A moment hierarchy for spins 1 on a polyhedron of 18 triangles and 2 hexagons

All 15 sites have spin s = 1. H = Σ J Sᵢ·Sⱼ over 33 bonds:
J = 1 on the path 1–2–…–15, 1–4, 1–6, 1–15, 2–4, 2–15, 3–14, 3–15, 4–6, 5–7, 5–9, 6–8, 7–9, 8–11, 9–11, 10–12, 10–14, 11–13, 12–14, 13–15
It has 1.4×10⁷ states and 6 site symmetries. Enclose its ground-state energy E₀.

Bounds are rounded outwards (lower ones down, upper ones up). Gaps and percentages come from the printed bounds.

Luttinger–Tisza. As a matrix, J + diag(μ) ⪰ 0 for μ = 2.69 on {1,3,5,8,10,13}, 1.41 on {2,7,12} and 2.4 on {4,6,9,11,14,15}. Then H + ½Σ μSᵢ² is a sum of squares, and E₀ ≥ −½Σ μ s(s+1) = −½(6×2.69×2 + 3×1.41×2 + 6×2.4×2) ≥ −34.770. With s² instead, unentangled states have ⟨H⟩ ≥ −17.385.

Or split H into solvable pieces and their symmetry images, and add up the minima. S(A) sums the spins on the sites A:
  0.5 S(1,5)·S(4,6) ≥ −0.5×2×(2 + 1) = −3; likewise S(3,13)·S(14,15) and S(8,10)·S(9,11)
  0.5 S(1,2,15)² ≥ 0; likewise S(2,3,4)², S(5,7,9)², S(6,7,8)², S(10,12,14)² and S(11,12,13)²
  0.25 S(1,4,6)² ≥ 0; likewise S(3,14,15)², S(4,5,6)², S(8,9,11)², S(9,10,11)² and S(13,14,15)²
Pairs in several pieces get their full J: 2×0.5 = 1 on 1–4, 1–6, 4–6 (and pairs equivalent by symmetry). Subtract the squares' s(s+1) terms, 13.5×2 = 27. So E₀ ≥ −3×3 − 27 = −36. Luttinger–Tisza's optimum would make 0.5 S(1,5)·S(4,6) ≈ −3.15, below its minimum.

From above, couple spins of sizes a and b to c (a ⊗ b → c), step by step. In a coupled state Sᵢ acts as gᵢS(A) (projection theorem), with g = 1 at first. Joining A to B adds the energy K times the product S(A)·S(B), where K = Σ J gᵢgⱼ over the bonds between them:
  Align S(1,5) to 2: g = 1/2.
  Align S(3,8,10,13) to 4: g = 1/4.
  Align S(4,15) to 2: g = 1/2.
  Align S(6,9) to 2: g = 1/2.
  Align S(11,14) to 2: g = 1/2.
  S(11,14) with S₁₂, 2 ⊗ 1 → 2: product (6 − 6 − 2)/2 = −1, K = 2×1×(1/2) = 1, energy −1; g scales by (6 − 1)/6 = 5/6 and 1/6.
  S(6,9) with S₇, 2 ⊗ 1 → 2: product (6 − 6 − 2)/2 = −1, K = 2×1×(1/2) = 1, energy −1; g scales by (6 − 1)/6 = 5/6 and 1/6.
  S₂ with S(4,15), 1 ⊗ 2 → 2: product (6 − 2 − 6)/2 = −1, K = 2×1×(1/2) = 1, energy −1; g scales by (2 − 1)/6 = 1/6 and 5/6.
  S(2,4,15) with S(6,7,9), 2 ⊗ 2 → 4: product (20 − 6 − 6)/2 = 4, K = 1×(5/12)×(5/12) = 25/144, energy 25/36; g scales by 1/2 and 1/2.
  S(3,8,10,13) with S(11,12,14), 4 ⊗ 2 → 2: product (6 − 20 − 6)/2 = −10, K = 6×1×(1/4)×(5/12) + 2×1×(1/6)×(1/4) = 17/24, energy −85/12; g scales by (20 − 10)/6 = 5/3 and −2/3.
  S(1,5) with S(3,8,10…14), 2 ⊗ 2 → 4: product (20 − 6 − 6)/2 = 4, K = 0, energy 0; g scales by 1/2 and 1/2.
  S(1,3,5,8,10…14) with S(2,4,6,7,9,15), 4 ⊗ 4 → 0: product (0 − 20 − 20)/2 = −20, K = 2×1×(1/12)×(1/4) + 6×1×(5/24)×(1/4) + 2×1×(1/12)×(5/24) + 6×1×(5/24)×(5/24) + 2×1×(−5/36)×(5/24) = 511/864, energy −2555/216.
So E₀ ≤ −3×1 + 25/36 − 85/12 − 2555/216 = −4583/216, with S = 0.

Matrix-product states of spin 0 keeping 10, 30, 100 and 300 multiplets (4 s) certify E₀ ≤ −23.228, −23.538, −23.594 and −23.595. From below, minimize ⟨H⟩ over moments that obey ⟨O†O⟩ ≥ 0 for O in a growing span of operators, and two commutator conditions that any ground state meets. Quadratics are Sᵢ·Sⱼ, Sᵢ×Sⱼ and the symmetric traceless tensors SᵢᵃSⱼᵇ (also with i = j). Gaps are relative to the best trial energy, −23.595:
  the identity and the 15 spins, which is Luttinger–Tisza with the best μ (21 moments, <0.1 s): E₀ ≥ −34.701, gap 47%
  + quadratics on the 33 bonds (338 moments, 0.2 s): E₀ ≥ −24.930, gap 5.7%
  + quadratics on 72 pairs within distance 2 (894 moments, 0.8 s): E₀ ≥ −24.545, gap 4.0%
  + quadratics on all 105 pairs (987 moments, 2 s): E₀ ≥ −24.443, gap 3.6%
  + ⟨[H, Sᵢ·Sⱼ×Sₖ]⟩ = 0 (987 moments, 3 s): E₀ ≥ −24.416, gap 3.5%
  + ⟨[O†, [H, O]]⟩ ≥ 0 (987 moments, 8 s): E₀ ≥ −24.292, gap 3.0%
So −1.6195 ≤ E₀/15 ≤ −1.5730. Entanglement gains at least −17.385 + 23.595 = 6.21, and the enclosure's width, 0.697, is 11% of that.

The quadratics gain 10.258 in reaching −24.443. That bound falls to −25.453 (10% of the gain lost) without Sᵢ·Sⱼ, falls to −29.391 (48% of the gain lost) without Sᵢ×Sⱼ and falls to −24.447 (under 1% of the gain lost) without the tensors.

Uncertified mean ⟨Sᵢ·Sⱼ⟩ in the last relaxation (trial state in brackets), for 42 of the 105 pairs:
  distance 1: −0.669 (−0.614) on 6 pairs like 1–2, −0.808 (−0.927) on 6 pairs like 1–4, −1.123 (−1.082) on 6 pairs like 1–6, −0.977 (−0.994) on 6 pairs like 1–15, −0.534 (−0.492) on 6 pairs like 2–4, 0.126 (0.353) on 3 pairs like 4–6
  distance 2: 0.850 (0.877) on 3 pairs like 1–3
  distance 3: −0.691 (−0.704) on 6 pairs like 1–9
The pieces' gap of 53% arises as the trial state's unrounded correlations give 0.5 S(1,5)·S(4,6) ≈ −2.01 against −3, 0.5 S(1,2,15)² ≈ 0.90 against 0 and 0.25 S(1,4,6)² ≈ 0.67 against 0.

With ⟨H⟩ at most the trial energy, quadratics and commutators certify that in any ground state ⟨Sᵢ·Sⱼ⟩, averaged over the 3 pairs like 4–6, is in [−0.641, 0.699], which leaves its sign open. Likewise S(S+1) ≤ 4.7, so the total spin is at most 1.